Bounds on the magnetization curve of the spin-1 Heisenberg antiferromagnet on the diamond-decorated CdSO₄ net, J = (1/5, 1, 1/5, 1)

Spins 1 sit on the infinite CdSO₄ net with every bond replaced by a bonded pair of sites, each joined to both its ends. Its 3D cell has ten sites (A1, A2, B1 to B4, C1 to C4), and B1(−1,0,0) is B1 shifted by (−1,0,0) cells. Each cell's 20 bonds form four symmetry classes:
class 1, J₁ = 1/5: A1–B1, A1–B1(−1,0,0), A1–B2, A1–B2(−1,0,0), A2–B3, A2–B3(0,1,0), A2–B4, A2–B4(0,1,0) (making one-dimensional strands)
class 2, J₂ = 1: B1–B2, B3–B4 (making dimers)
class 3, J₃ = 1/5: A1–C1, A1–C2, A1–C3(0,0,1), A1–C4(0,0,1), A2–C1, A2–C2, A2–C3, A2–C4 (making one-dimensional strands)
class 4, J₄ = 1: C1–C2, C3–C4 (making dimers)
H = Σ J Sᵢ·Sⱼ − h Σ Sᶻᵢ counts each bond once, with ħ = 1. Bound the ground-state energy per site e at every h ≥ 0, and the field h* at which all spins become polarized.

Decimal bounds and ranges are rounded outwards (lower ends down, upper ends up), and the cone's coefficient of sin²θ up. Gaps and the trial energy's size come from the rounded bounds.

Let c₁, c₂, c₃, c₄ be the mean of ⟨S·S⟩ over each class, and m that of ⟨Sᶻ⟩, which by site letter is m = (1/5)m(A) + (2/5)m(B) + (2/5)m(C). Then e = (4/25)c₁ + (1/5)c₂ + (4/25)c₃ + (1/5)c₄ − hm. A piece with total spin T has Tᶻ ≤ T, so any rising line under its levels, plotted against T, is an operator inequality in Tᶻ. Averaged over the piece's symmetry copies, it holds for these means in any state. S₁, S₂, … are a piece's spins as listed, and a sum of spins shares its letter with its quantum number.

The bond A1–B1 has levels −2, −1, 1 at T = 0, 1, 2, so c₁ ≥ max[−2, m(A) + m(B) − 2, 2m(A) + 2m(B) − 3].
The bond B1–B2 likewise gives c₂ ≥ max[−2, 2m(B) − 2, 4m(B) − 3].
The bond A1–C1 likewise gives c₃ ≥ max[−2, m(A) + m(C) − 2, 2m(A) + 2m(C) − 3].
The bond C1–C2 likewise gives c₄ ≥ max[−2, 2m(C) − 2, 4m(C) − 3].
(a) On the bow tie {A1, B1, B2, C1, C2}, K = S₂+S₃, L = S₄+S₅, M = K+L and T = S₁+M give S₁·M + 2S₄·S₅ + 2S₂·S₃ = (1/2)T(T+1) − (1/2)M(M+1) + L(L+1) + K(K+1) − 9. Its lowest level for each T is −8, −8, −5, −2, 3, 8 at T = 0, 1, 2, 3, 4, 5, and Tᶻ averages to m(A) + 2m(B) + 2m(C). So
  2c₁ + 2c₂ + 2c₃ + 2c₄ ≥ max[−8, 3m(A) + 6m(B) + 6m(C) − 11, 5m(A) + 10m(B) + 10m(C) − 17].

Minimizing e under these, with c₁ ≤ 1, c₂ ≤ 1, c₃ ≤ 1, c₄ ≤ 1, |m(A)| ≤ 1, |m(B)| ≤ 1 and |m(C)| ≤ 1, gives a broken line:
h | optimal c₁, c₂, c₃, c₄ | optimal m(A), m(B), m(C) | e ≥
0 to 7/5 | 1, −2, −1, −2 | 1, 0, 0 | −4/5 − (1/5)h
7/5 to 12/5 | 1, −1, 0, −1 | 1, 1/2, 1/2 | −6/25 − (3/5)h
above 12/5 | 1, 1, 1, 1 | 1, 1, 1 | 18/25 − h
As e is concave in h, and its slope is at least −1, only the corners need proof, each by a positive combination of the inequalities:
  h = 0: e = (1/25)c₂ + (1/25)c₄ + (4/25)(c₁ + c₂ + c₃ + c₄) ≥ −2/25 − 2/25 − 16/25 = −4/5
  h = 7/5: e = (1/25)(−m(A)) + (1/25)(c₂ − 2m(B)) + (1/25)(c₄ − 2m(C)) + (2/25)(2c₁ + 2c₂ + 2c₃ + 2c₄ − 3m(A) − 6m(B) − 6m(C)) ≥ −1/25 − 2/25 − 2/25 − 22/25 = −27/25
  h = 12/5: e = (2/25)(−m(A)) + (1/25)(c₂ − 4m(B)) + (1/25)(c₄ − 4m(C)) + (2/25)(2c₁ + 2c₂ + 2c₃ + 2c₄ − 5m(A) − 10m(B) − 10m(C)) ≥ −2/25 − 3/25 − 3/25 − 34/25 = −42/25

Trial states give upper bounds. In the cone state the spins have azimuth 0° at A1, 345° at A2, 105° at B1, 260° at B2, 85° at B3, 240° at B4, 90° at C1, 245° at C2, 245° at C3, 90° at C4, advancing by 0°, 5° and 15° per cell along the axes, and one polar angle θ. So e ≤ −0.4315 sin²θ + (18/25) cos²θ − h cos θ, which is least at cos θ ≈ 0.4342 h, up to 1.
State 1 has each class-2 bond at its lowest level with T = Tᶻ = 1, and the other spins up: c₁ = 1/2, c₂ = −1, c₃ = 1, c₄ = 1 and m = 4/5, so e ≤ 6/25 − (4/5)h.
State 2 has all spins up: c₁ = 1, c₂ = 1, c₃ = 1, c₄ = 1 and m = 1, so e ≤ 18/25 − h.

The pieces are added one at a time below. Gaps are relative to 0.431, the size of the trial energy at h = 0. The last column is what the inequalities allow once e is at most the trial energy, before that is rounded.
h | e ≥ from bonds | with (a) | e ≤ | gap | m over its saturated value
0 | −1.440 | −0.800 | −0.431 (cone) | 86% | ≤ 0.47
0.5 | −1.440 | −0.900 | −0.485 (cone) | 96% | ≤ 0.63
1 | −1.440 | −1.000 | −0.648 (cone) | 82% | ≤ 0.74
1.5 | −1.490 | −1.140 | −0.960 (state 1) | 42% | 0.10 to 0.80
2 | −1.720 | −1.440 | −1.360 (state 1) | 19% | 0.46 to 0.80

Above h = 12/5 the lower bound equals the polarized state's energy, so h* ≤ 12/5 = 2.4. The cone is lower than that state up to h = 2.303. Small tilts εu, with u = 0, 0, 0, 0, 0, 0, 1, −1, 0, 0 on A1, A2, B1, B2, B3, B4, C1, C2, C3, C4, do better. As Σ(uᵢ − uⱼ)² is 0, 0, 4 and 4 by class, they change a cell's energy by ε²/2 times hΣSᵢuᵢ² − ΣJSᵢSⱼ(uᵢ − uⱼ)² = 2h − 24/5, which is negative for h < 12/5. So h* = 12/5 exactly.